A donor at the centre of a square quantum well

An electron between hard walls at z = 0 and 0.75 has H = ½p² − 1/r, with r measured from z = 0.375 on the axis, in effective atomic units. In the continuum, enclose E, the lowest level with L_z = 0 that is even about the midplane, measured from (8/9)π².

Bounds are rounded outwards (lower ones down, upper ones up), with the costs Δ rounded down, and θ and the lowest K up. Percentages come from the printed bounds, and the one after “at most” is rounded up.

With ρ the distance in the plane, 1/r ≤ 1/ρ gives the two-dimensional level n = 1/2, E ≥ −2.

Subband n is sin(nπz/0.75). The next six subbands of even parity, 3, 5, 7, 9, 11 and 13, cost 8, 24, 48, 80, 120 and 168 times (8/9)π² more than the lowest, or at least Δ = 70.1, 210, 421, 701, 1052 and 1473. Hydrogen's ground state gives ⟨1/r⟩ ≤ √(2⟨K⟩) for the whole kinetic energy K. The ratio of that bound to K's excess over the threshold falls as K grows. So in the higher subbands it is greatest at their lowest K, about 79, where it's √158/70.1 ≤ θ = 0.18. So 0.82Δ is left after the attraction. Let V(ρ) be the elements of 1/r from the lowest subband, with V₁ the diagonal one. Keeping that subband alone, the planar well of depth V₁ bounds E from above. Completing a square with each higher subband's remaining cost gives the deeper well W = V₁ + ΣV²/(0.82Δ), which bounds it from below. The table shows three of the V. Its W sums five, unrounded, and charges the rest of the variance to the sixth Δ.
ρ | 1/ρ | V₁ | V to 3 | V to 5 | V to 7 | variance of 1/r | W | 0.81/ρ + 0.38
0.03 | 33.3 | 12.9 | −6.7 | 4.0 | −2.7 | 76 | 13.8 | 27.4
0.05 | 20.0 | 10.3 | −4.4 | 2.2 | −1.3 | 27 | 10.7 | 16.6
0.07 | 14.3 | 8.66 | −3.1 | 1.3 | −0.62 | 12 | 8.84 | 12.0
0.1 | 10.0 | 7.03 | −2.0 | 0.59 | −0.24 | 4.4 | 7.10 | 8.48
0.2 | 5.00 | 4.31 | −0.63 | 0.048 | −0.020 | 0.40 | 4.31 | 4.43
0.3 | 3.33 | 3.08 | −0.26 | −0.0073 | −0.0069 | 0.068 | 3.08 | 3.08
0.4 | 2.50 | 2.38 | −0.13 | −0.011 | −0.0043 | 0.017 | 2.38 | 2.41
0.7 | 1.43 | 1.40 | −0.028 | −0.0041 | −0.0014 | 8.2e-4 | 1.40 | 1.54
1 | 1.00 | 0.991 | −0.010 | −0.0017 | −5.8e-4 | 1.1e-4 | 0.991 | 1.19
2 | 0.500 | 0.499 | −0.0013 | −2.4e-4 | −8.3e-5 | 1.8e-6 | 0.499 | 0.785
The last column is proved to exceed W, so E ≥ −0.38 − 0.81²/(2·0.5²) ≥ −1.70. The mean squared separation along z is 0.5625·(1/12 − 0.5/π²) ≈ 0.01838, so far out V₁ ≈ 1/ρ − 0.00919/ρ³.

Fine staircases put V₁'s level between −1.2884 and −1.2824, so E ≤ −1.2824. All the V² add up to the variance of 1/r in the lowest subband, so W's sum can stop after a few terms, with the remainder charged to the next Δ:
terms | next Δ | lower | gap/binding | seconds
0 | 70.1 | −1.3114 | 2.3% | 0.7
1 | 210 | −1.3040 | 1.7% | 0.6
2 | 421 | −1.3028 | 1.6% | 0.7
3 | 701 | −1.3024 | 1.6% | 0.7
5 | 1473 | −1.3022 | 1.5% | 0.7
So one subband misses at most 1.6% of the binding energy, which is taken at the upper bound. The staircases' own error is 30% of the last gap.

The one-subband state has ⟨ρ⟩ ≈ 0.697 and ⟨V₁⟩ ≈ 2.20, and ⟨V²⟩/Δ is 0.67/70.1 ≈ 0.0096 for 3, 0.19/210 ≈ 9.0e-4 for 5, 0.10/421 ≈ 2.4e-4 for 7, 0.059/701 ≈ 8.4e-5 for 9 and 0.039/1052 ≈ 3.7e-5 for 11 (uncertified).

Moving the donor (at the centre only odd n couple):
its z | θ | lower | upper | gap/binding
0.375 | 0.18 | −1.3022 | −1.2824 | 1.5%
9/32 | 0.32 | −1.2507 | −1.2150 | 2.9%
0.1875 | 0.32 | −1.0963 | −1.0602 | 3.4%
0.09375 | 0.32 | −0.9178 | −0.9008 | 1.9%
0 | 0.32 | −0.78488 | −0.77813 | 0.87%
−0.1875 | 0.32 | −0.62383 | −0.62125 | 0.42%